Bounds on the magnetization curve of the spin-1/2 Heisenberg antiferromagnet on the orthorhombic lattice, J = (1/3, 1, 2/3)

Spins 1/2 sit on the infinite orthorhombic lattice (a simple cubic lattice with one coupling for each axis). Its 3D cell has one site (A), and A(1,0,0) is A shifted by (1,0,0) cells. Each cell's three bonds form three symmetry classes:
class 1, J₁ = 1/3: A–A(1,0,0) (making chains)
class 2, J₂ = 1: A–A(0,1,0) (making chains)
class 3, J₃ = 2/3: A–A(0,0,1) (making chains)
H = Σ J Sᵢ·Sⱼ − h Σ Sᶻᵢ counts each bond once, with ħ = 1. Bound the ground-state energy per site e at every h ≥ 0, and the field h* at which all spins become polarized.

Decimal bounds and ranges are rounded outwards (lower ends down, upper ends up). Gaps come from the rounded bounds.

Let c₁, c₂, c₃ be the mean of ⟨S·S⟩ over each class, and m that of ⟨Sᶻ⟩. Then e = (1/3)c₁ + c₂ + (2/3)c₃ − hm. A piece with total spin T has Tᶻ ≤ T, so any rising line under its levels, plotted against T, is an operator inequality in Tᶻ. Averaged over the piece's symmetry copies, it holds for these means in any state. S₁, S₂, … are a piece's spins as listed, and a sum of spins shares its letter with its quantum number.

The bond A–A(1,0,0) has levels −3/4, 1/4 at T = 0, 1, so c₁ ≥ max[−3/4, 2m − 3/4].
The bond A–A(0,1,0) likewise gives c₂ ≥ max[−3/4, 2m − 3/4].
The bond A–A(0,0,1) likewise gives c₃ ≥ max[−3/4, 2m − 3/4].
(a) On the six-arm star {A, A(1,0,0), A(−1,0,0), A(0,1,0), A(0,−1,0), A(0,0,1), A(0,0,−1)}, K = S₂+…+S₇ and T = S₁+K give S₁·K = (1/2)T(T+1) − (1/2)K(K+1) − 3/8. Its lowest level for each T is −1, −3/2, −2, 3/2 at T = 1/2, 3/2, 5/2, 7/2, and Tᶻ averages to 7m. So
  2c₁ + 2c₂ + 2c₃ ≥ max[−2, (49/2)m − 43/4].
(b) On the square {A, A(0,1,1), A(0,1,0), A(0,0,1)} (opposite corners first), K = S₁+S₂, L = S₃+S₄ and T = K+L give K·L = (1/2)T(T+1) − (1/2)L(L+1) − (1/2)K(K+1). Its lowest level for each T is −2, −1, 1 at T = 0, 1, 2, and Tᶻ averages to 4m. So
  2c₂ + 2c₃ ≥ max[−2, 4m − 2, 8m − 3].
(c) On the four-arm star {A, A(0,1,0), A(0,−1,0), A(0,0,1), A(0,0,−1)}, K = S₂+S₃+S₄+S₅ and T = S₁+K give S₁·K = (1/2)T(T+1) − (1/2)K(K+1) − 3/8. Its lowest level for each T is −1, −3/2, 1 at T = 1/2, 3/2, 5/2, and Tᶻ averages to 5m. So
  2c₂ + 2c₃ ≥ max[−3/2, (25/2)m − 21/4].

Minimizing e under these, with c₁ ≤ 1/4, c₂ ≤ 1/4, c₃ ≤ 1/4 and |m| ≤ 1/2, gives a broken line:
h | optimal c₁, c₂, c₃ | optimal m | e ≥
0 to 2/3 | −1/4, −3/4, 0 | 0 | −5/6
2/3 to 4/3 | −1/4, −1/2, −1/4 | 1/8 | −3/4 − (1/8)h
4/3 to 8/3 | −3/8, −3/8, −1/4 | 3/16 | −2/3 − (3/16)h
8/3 to 4 | −1/4, −1/4, −1/4 | 1/4 | −1/2 − (1/4)h
above 4 | 1/4, 1/4, 1/4 | 1/2 | 1/2 − (1/2)h
As e is concave in h, and its slope is at least −1/2, only the corners need proof, each by a positive combination of the inequalities:
  h = 0: e = (1/3)c₂ + (1/3)(c₁ + c₂ + c₃) + (1/3)(c₂ + c₃) ≥ −1/4 − 1/3 − 1/4 = −5/6
  h = 2/3: e = (1/3)(c₂ − 2m) + (1/3)(c₁ + c₂ + c₃) + (1/3)(c₂ + c₃) ≥ −1/4 − 1/3 − 1/4 = −5/6
  h = 4/3: e = (1/3)(c₂ − 2m) + (1/3)(c₁ + c₂ + c₃) + (1/3)(c₂ + c₃ − 2m) ≥ −1/4 − 1/3 − 1/3 = −11/12
  h = 8/3: e = (1/3)(c₁ − 2m) + (1/3)(c₂ − 2m) + (2/3)(c₂ + c₃ − 2m) ≥ −1/4 − 1/4 − 2/3 = −7/6
  h = 4: e = (1/3)(c₁ − 2m) + (c₂ − 2m) + (2/3)(c₃ − 2m) ≥ −1/4 − 3/4 − 1/2 = −3/2

Trial states give upper bounds. In the cone state the spins have an azimuth advancing by 180°, 180° and 180° per cell along the axes, and one polar angle θ. So e ≤ −(1/2) sin²θ + (1/2) cos²θ − (1/2)h cos θ, which is least at cos θ = (1/4)h, up to 1.
State 1 has all spins up: c₁ = 1/4, c₂ = 1/4, c₃ = 1/4 and m = 1/2, so e ≤ 1/2 − (1/2)h.

The pieces are added one at a time below. Gaps are relative to 0.500, the size of the trial energy at h = 0. The last column is what the inequalities allow once e is at most the trial energy, before that is rounded.
h | e ≥ from bonds | with (a) | with (b) | with (c) | e ≤ | gap | m over its saturated value
0 | −1.500 | −1.000 | −0.917 | −0.834 | −0.500 (cone) | 67% | ≤ 0.50
1 | −1.500 | −1.021 | −0.917 | −0.875 | −0.562 (cone) | 63% | ≤ 0.63
2 | −1.500 | −1.084 | −1.042 | −1.042 | −0.750 (cone) | 58% | ≤ 0.75
3 | −1.500 | −1.292 | −1.250 | −1.250 | −1.062 (cone) | 38% | 0.19 to 0.88

Above h = 4 the lower bound equals the polarized state's energy, so h* ≤ 4. The cone is lower than that state up to h = 4. So h* = 4 exactly.